Exactly solvable pieces for the spin-1/2 Heisenberg model on a modulated checkerboard lattice, J = (1, 3/4, 3/4, 1/3)

Spins 1/2 sit on an infinite checkerboard lattice with a periodic pattern of couplings. Its 2D cell has four sites (A1 to A4), and A3(1,0) is A3 shifted by (1,0) cells. Each cell's twelve bonds form four symmetry classes:
class 1, J₁ = 1: A1–A2, A1–A3(1,0), A2–A4(1,0), A3–A4 (making squares)
class 2, J₂ = 3/4: A1–A4, A2–A3(1,−1) (making dimers)
class 3, J₃ = 3/4: A1–A2(0,1), A1–A3, A2–A4, A3–A4(0,1) (making squares)
class 4, J₄ = 1/3: A1–A4(1,1), A2–A3 (making dimers)
H = Σ J Sᵢ·Sⱼ counts each bond once, with ħ = 1. Bound the ground-state energy per site, e.

Decimal bounds are rounded outwards (lower ones down, upper ones up). Gaps and percentages come from the printed numbers.

Let cₖ be the mean of ⟨S·S⟩ over class k. The classes have 1, 1/2, 1 and 1/2 bonds per site, so e = c₁ + (3/8)c₂ + (3/4)c₃ + (1/6)c₄. An operator inequality on a small piece, averaged over its symmetry copies, constrains c₁, c₂, c₃ and c₄ in any state. Minimizing e under such constraints gives a lower bound. A piece's sites are numbered as listed, and a sum of spins shares its letter with its quantum number.

Single bonds allow −3/4 ≤ c₁, c₂, c₃, c₄ ≤ 1/4, so e ≥ −55/32, with the optimum c = (−3/4, −3/4, −3/4, −3/4).

Stars.
(a) On the four-arm star {A1, A2, A3, A2(0,1), A3(1,0)}, K = S₂+S₃+S₄+S₅ and T = S₁+K give S₁·K = (1/2)T(T+1) − (1/2)K(K+1) − 3/8, with minimum −3/2 at (K, T) = (2, 3/2) (next −1 at (1, 1/2), then 0 at (0, 1/2)). Its bonds 1–2, 1–5 (class 1) and 1–3, 1–4 (class 3) give 2c₁ + 2c₃ ≥ −3/2, which the last optimum's −3 violates.
(b) The four-arm star {A1, A2, A4, A3(1,0), A4(1,1)} has the levels of (a). Its bonds 1–2, 1–4 (class 1), 1–3 (class 2) and 1–5 (class 4) give 2c₁ + c₂ + c₄ ≥ −3/2, which the last optimum's −3 violates.
(c) The four-arm star {A1, A2, A3, A3(1,0), A4(1,1)} has the levels of (a). Its bonds 1–2, 1–4 (class 1), 1–3 (class 3) and 1–5 (class 4) give 2c₁ + c₃ + c₄ ≥ −3/2, which the last optimum's −3 violates.
(d) On the five-arm star {A1, A2, A3, A4, A2(0,1), A3(1,0)}, K = S₂+…+S₆ and T = S₁+K give S₁·K = (1/2)T(T+1) − (1/2)K(K+1) − 3/8, with minimum −7/4 at (K, T) = (5/2, 2) (next −5/4 at (3/2, 1), then −3/4 at (1/2, 0)). Its bonds 1–2, 1–6 (class 1), 1–4 (class 2) and 1–3, 1–5 (class 3) give 2c₁ + c₂ + 2c₃ ≥ −7/4, which the last optimum's −15/4 violates.
By (a), (b), (c) and (d), e = (1/24)(2c₁ + 2c₃) + (1/12)(2c₁ + c₂ + c₄) + (1/12)(2c₁ + c₃ + c₄) + (7/24)(2c₁ + c₂ + 2c₃) ≥ −1/16 − 1/8 − 1/8 − 49/96 = −79/96, now at c = (−1/2, −1/4, −1/4, −1/4).

Simplices.
(e) On the triangle {A1, A2, A3}, T = S₁+S₂+S₃ gives S₁·S₂ + S₁·S₃ + S₂·S₃ = (1/2)T(T+1) − 9/8, with minimum −3/4 at T = 1/2 (next 3/4 at 3/2). Its bonds 1–2 (class 1), 1–3 (class 3) and 2–3 (class 4) give c₁ + c₃ + c₄ ≥ −3/4, which the last optimum's −1 violates.
(f) The triangle {A1, A3, A4} has the levels of (e). Its bonds 2–3 (class 1), 1–3 (class 2) and 1–2 (class 3) give c₁ + c₂ + c₃ ≥ −3/4, which the last optimum's −1 violates.
The new optimum also rests on pieces of an earlier kind.
(g) On the two-arm star {A1, A2, A3(1,0)}, K = S₂+S₃ and T = S₁+K give S₁·K = (1/2)T(T+1) − (1/2)K(K+1) − 3/8, with minimum −1 at (K, T) = (1, 1/2) (next 0 at (0, 1/2), then 1/2 at (1, 3/2)). Its two bonds of class 1 give 2c₁ ≥ −1, which the last optimum's −1 just meets.
(h) On the three-arm star {A1, A2, A3, A3(1,0)}, K = S₂+S₃+S₄ and T = S₁+K give S₁·K = (1/2)T(T+1) − (1/2)K(K+1) − 3/8, with minimum −5/4 at (K, T) = (3/2, 1) (next −3/4 at (1/2, 0), then 1/4 at (1/2, 1)). Its bonds 1–2, 1–4 (class 1) and 1–3 (class 3) give 2c₁ + c₃ ≥ −5/4, which the last optimum's −5/4 just meets.
By (g), (h), (e) and (f), e = (1/48)(2c₁) + (5/24)(2c₁ + c₃) + (1/6)(c₁ + c₃ + c₄) + (3/8)(c₁ + c₂ + c₃) ≥ −1/48 − 25/96 − 1/8 − 9/32 = −11/16, now at c = (−1/2, 0, −1/4, 0).

Complete multipartite pieces gain nothing, as c = (−1/2, 0, −1/4, 0) still satisfies all 5 inequalities kept for these pieces, which aren't listed here.

Pieces with weighted inner bonds.
(i) On the bow tie {A1, A2, A3, A2(0,1), A3(1,0)}, K = S₂+S₃, L = S₄+S₅, M = K+L and T = S₁+M give 2S₁·M + S₄·S₅ + S₂·S₃ = T(T+1) − M(M+1) + (1/2)L(L+1) + (1/2)K(K+1) − 9/4, with minimum −5/2 at (K, L, M, T) = (0, 1, 1, 1/2) and (1, 1, 2, 3/2) (next −3/2 at (0, 0, 0, 1/2) and (1, 1, 1, 1/2)), up to swapping like groups of sites. Its bonds 1–2, 1–5 (class 1), 4–5 (class 2), 1–3, 1–4 (class 3) and 2–3 (class 4), counted with their weights, give 4c₁ + c₂ + 4c₃ + c₄ ≥ −5/2, which the last optimum's −3 violates.
(j) On the 5-site piece {A1, A3(1,0), A2, A3, A4}, K = S₃+S₄+S₅, L = S₂+K and T = S₁+L give 3S₁·L + S₃·S₄ + S₃·S₅ + S₄·S₅ = (3/2)T(T+1) − (3/2)L(L+1) + (1/2)K(K+1) − 9/4, with minimum −15/4 at (K, L, T) = (1/2, 1, 1/2) and (3/2, 2, 3/2) (next −9/4 at (3/2, 1, 1/2)). Its bonds 1–2, 1–3, 4–5 (class 1), 1–5 (class 2), 1–4, 3–5 (class 3) and 3–4 (class 4), counted with their weights, give 7c₁ + 3c₂ + 4c₃ + c₄ ≥ −15/4, which the last optimum's −9/2 violates.
(k) On the 6-site piece {A1, A2(0,1), A3(1,0), A2, A3, A4}, K = S₂+S₃, L = S₄+S₅+S₆, M = K+L and T = S₁+M give 6S₁·M + 2(S₄·S₅ + S₄·S₆ + S₅·S₆) + 3S₂·S₃ = 3T(T+1) − 3M(M+1) + L(L+1) + (3/2)K(K+1) − 27/4, with minimum −33/4 at (K, L, M, T) = (0, 1/2, 1/2, 0), (0, 3/2, 3/2, 1), (1, 1/2, 3/2, 1) and (1, 3/2, 5/2, 2) (next −21/4 at (1, 1/2, 1/2, 0) and (1, 3/2, 3/2, 1)). Its bonds 1–3, 1–4, 5–6 (class 1), 1–6, 2–3 (class 2), 1–2, 1–5, 4–6 (class 3) and 4–5 (class 4), counted with their weights, give 14c₁ + 9c₂ + 14c₃ + 2c₄ ≥ −33/4, which the last optimum's −21/2 violates.
By (g), (i), (j) and (k), e = (1/24)(2c₁) + (1/12)(4c₁ + c₂ + 4c₃ + c₄) + (1/18)(7c₁ + 3c₂ + 4c₃ + c₄) + (1/72)(14c₁ + 9c₂ + 14c₃ + 2c₄) ≥ −1/24 − 5/24 − 5/24 − 11/96 = −55/96, now at c = (−1/2, 1/8, −3/16, 1/8).

Trial states give upper bounds.
Put A2 and A3 down and A1 and A4 up in every cell. Then 4 of 4, 0 of 2, 4 of 4 and 0 of 2 bonds are antiparallel, so c = (−1/4, 1/4, −1/4, 1/4) and e ≤ −29/96 < −0.3020.
Or isolate the square {A1, A4(1,0), A2, A3(1,0)}, repeated in every cell. Rotation-averaged ground states make all other bonds vanish. On {A1, A4(1,0), A2, A3(1,0)}, K = S₁+S₂, L = S₃+S₄ and T = K+L give K·L = (1/2)T(T+1) − (1/2)L(L+1) − (1/2)K(K+1), with minimum −2 at (K, L, T) = (1, 1, 0). So e ≤ (−2)/4 = −1/2 = −0.5.

Each row keeps the pieces above it, except in the last column. Gaps run from the exact fractions above to the −1/2 of the product of pieces, relative to its magnitude.
pieces added | inequalities kept for these pieces (the strongest for each left side) | e ≥ | gap | e ≥ from these and single bonds
single bonds | 8 | −1.7188 | 244% | −1.7188
stars | 28 | −0.8230 | 65% | −0.8230
simplices | 3 | −0.6875 | 38% | −0.8021
complete multipartite pieces | 5 | −0.6875 | 38% | −1.1980
pieces with weighted inner bonds | 154 | −0.5730 | 15% | −0.5730
The last column also rests on:
  c₂ + 2c₃ + c₄ ≥ −2, from equal weights on the square {A1, A2, A3, A4} (opposite corners first)
  2c₁ + c₂ + c₄ ≥ −2, from equal weights on the square {A1, A3, A2, A4} (opposite corners first)
  2c₁ + 2c₃ ≥ −2, from equal weights on the square {A1, A4, A2, A3} (opposite corners first)
  4c₁ + c₂ + 2c₃ ≥ −9/4, from weights 2 (1–2, 1–3, 1–4) and 1 (3–4) on the tailed triangle {A1, A2, A2(0,1), A3(1,0)}
  for simplices, e = (1/4)c₁ + (5/24)(−c₄) + (3/8)(c₁ + c₃ + c₄) + (3/8)(c₁ + c₂ + c₃) ≥ −3/16 − 5/96 − 9/32 − 9/32 = −77/96
  for complete multipartite pieces, e = (5/24)c₂ + (1/48)(c₂ + 2c₃ + c₄) + (7/48)(2c₁ + c₂ + c₄) + (17/48)(2c₁ + 2c₃) ≥ −5/32 − 1/24 − 7/24 − 17/24 = −115/96
  for pieces with weighted inner bonds, e = (1/48)(4c₁ + c₂ + 2c₃) + (1/12)(4c₁ + c₂ + 4c₃ + c₄) + (5/72)(7c₁ + 3c₂ + 4c₃ + c₄) + (1/144)(14c₁ + 9c₂ + 14c₃ + 2c₄) ≥ −3/64 − 5/24 − 25/96 − 11/192 = −55/96
Of the inequalities kept in all rows together, 175 aren't printed above, as no bound in the table needs them.

So −0.5730 ≤ e ≤ −0.5000. The product of pieces, with c = (−1/2, 0, 0, 0), leaves slack 0 in (g), 1/2 in (i), 1/4 in (j) and 5/4 in (k). Multiplied by 1/24, 1/12, 1/18 and 1/72, that is 0%, 57%, 19% and 24% of the gap of 7/96. With e ≤ −1/2, single bonds and the lettered inequalities force −0.500 ≤ c₁ ≤ −0.175; c₂ ≥ −0.463; −0.504 ≤ c₃ ≤ 0.172; c₄ ≥ −0.500.

Varying J₃ alone also uses:
  2c₃ ≥ −1, from equal weights on the two-arm star {A1, A3, A2(0,1)}
  4c₁ + 2c₂ + c₃ ≥ −9/4, from weights 2 (1–2, 1–3, 1–4) and 1 (3–4) on the tailed triangle {A1, A3(1,0), A2, A4}
  4c₁ + c₂ + 2c₃ ≥ −9/4, as above
  2c₁ + c₂ + 4c₃ ≥ −9/4, from weights 2 (1–2, 1–3, 1–4) and 1 (3–4) on the tailed triangle {A1, A3, A2(0,1), A3(1,0)}
  4c₁ + 2c₂ + 2c₃ + 2c₄ ≥ −5/2, from weights 2 (1–2, 1–3, 1–4, 1–5) and 1 (2–3, 4–5) on the bow tie {A1, A2, A4, A3(1,0), A4(1,1)}
  7c₁ + c₂ + 4c₃ + 3c₄ ≥ −15/4, from weights 3 (1–2, 1–3, 1–4, 1–5) and 1 (3–4, 3–5, 4–5) on the 5-site piece {A1, A2, A2(0,1), A3(1,0), A4(1,1)}
The bound is then a broken line:
J₃ | optimal c | e ≥
0 to 13/48 | (−1/2, −1/4, 1/4, −1/4) | −61/96 + (1/4)J₃
13/48 to 13/24 | (−1/2, −3/16, 1/8, −3/16) | −77/128 + (1/8)J₃
13/24 to 119/132 | (−1/2, 1/8, −3/16, 1/8) | −83/192 − (3/16)J₃
119/132 to 1 | (−21/44, 7/44, −1/4, 1/4) | −397/1056 − (1/4)J₃
1 to 61/48 | (−1/4, 7/44, −21/44, 1/4) | −157/1056 − (21/44)J₃
61/48 to 2 | (−3/16, 1/8, −1/2, 1/8) | −23/192 − (1/2)J₃